Diffusion coefficient of a generalized exclusion process with up to 3 particles a site

Each site of an infinite chain holds 0 to 3 particles. Strings of adjacent sites change at these rates:
10 ⇌ 01: 1 both ways
11 ⇌ 02: 1 both ways
12 ⇌ 03: 1 both ways
20 ⇌ 11: 1 both ways
21 ⇌ 12: 1 both ways
22 ⇌ 13: 1 both ways
30 ⇌ 21: 1 both ways
31 ⇌ 22: 1 both ways
32 ⇌ 23: 1 both ways
In equilibrium the sites are independent, and 0, 1, 2, 3 have probabilities 27/40, 9/40, 3/40, 1/40. Particles are conserved, so there is no gap: if nothing else is conserved, hydrodynamics predicts that a wave of small wave number k relaxes at the rate Dk². Bound the Green–Kubo coefficient D.

Bounds are rounded outwards (lower ones down, upper ones up). Percentages come from the printed bounds, and the one after “at least” is rounded down.

The density is 9/20, and the particle number's variance per site is χ = 219/400. By the Varadhan–Spohn formula, Dχ is the infimum of ΣPc(d + δG)². The sum is over the forward moves, of probability P, rate c and particle displacement d, and δG is the change in any weighted count G of local patterns. G = 0 gives Dχ ≤ (243/1600) + (81/1600) + (27/1600) + (81/1600) + (27/1600) + (9/1600) + (27/1600) + (9/1600) + (3/1600) = 507/1600, so D ≤ 169/292.

Upper bounds. Let N count a pattern, with * for any site. Scaling one count optimally removes b²/A, where b = ΣPc·d·δG and A = ΣPc·δG². For G = N(13) − N(31), the flux Pc, in units of 1/2560000, splits by (d, δG) as (1, −2): 270, (1, −1): 29214, (1, 0): 732765, (1, 1): 48708, (1, 2): 243. The distinct gains from a pattern of up to 2 sites that contains no 0, alone or less its mirror image:
G | b | A | D ≤
N(13) | 243/64000 | 0.01830 | 0.5774
N(23) | 81/64000 | 0.005752 | 0.5783
N(13) − N(31) | 243/32000 | 0.03124 | 0.5754
N(23) − N(32) | 81/32000 | 0.01453 | 0.5780
Together, N(13) − N(31) and N(23) − N(32) have A = [[39987/1280000,−7911/1280000], [−7911/1280000,18603/1280000]] and b = (243/32000, 81/32000). The weights −A⁻¹b = (−10/33, −10/33) remove b·A⁻¹b, and give D ≤ 0.5732.

Lower bounds. Take other reversible rates a, of either sign, on the same moves, such that forward minus backward rates in a window equal h(window less its last site) − h(window less its first). Then ΣPa·δG = 0 for every G, and Cauchy–Schwarz gives Dχ ≥ (ΣPad)²/Σ(Pa²/c).
With each rule padded to 2 sites, take a = 4 for 10→01, 4 for 11→02, 5 for 12→03, 4 for 20→11, 5 for 21→12, 1 for 22→13, 5 for 30→21, 1 for 31→22, 1 for 32→23. Then h = 4[1] + 4[2] + 5[3], where brackets test a pattern. So Dχ ≥ (1023/800)²/(4263/800), and D ≥ 0.5604.

Optimizing over all patterns, or all such rates, within a window:
sites | independent choices of a | D ≥ | D ≤ | seconds
2 | 3 | 0.5604 | 0.57317 | 0.01
3 | 3 | 0.5604 | 0.57281 | 0.07
4 | 24 | 0.57206 | 0.57276 | 1
5 | 78 | 0.57221 | – | 2

So 0.57221 ≤ D ≤ 0.57276, a width of 0.096% of the upper bound. The uncorrelated estimate G = 0 is too high by at least 1.0%. With the same rates at other densities (a on 4 sites, G on 3):
density | bound from G = 0 | D ≥ | D ≤
393/10220 | 0.9280 | 0.9278 | 0.9279
51/410 | 0.8022 | 0.8014 | 0.8016
3/2 | 0.4500 | 0.4326 | 0.4351
51/20 | 0.5788 | 0.5720 | 0.5729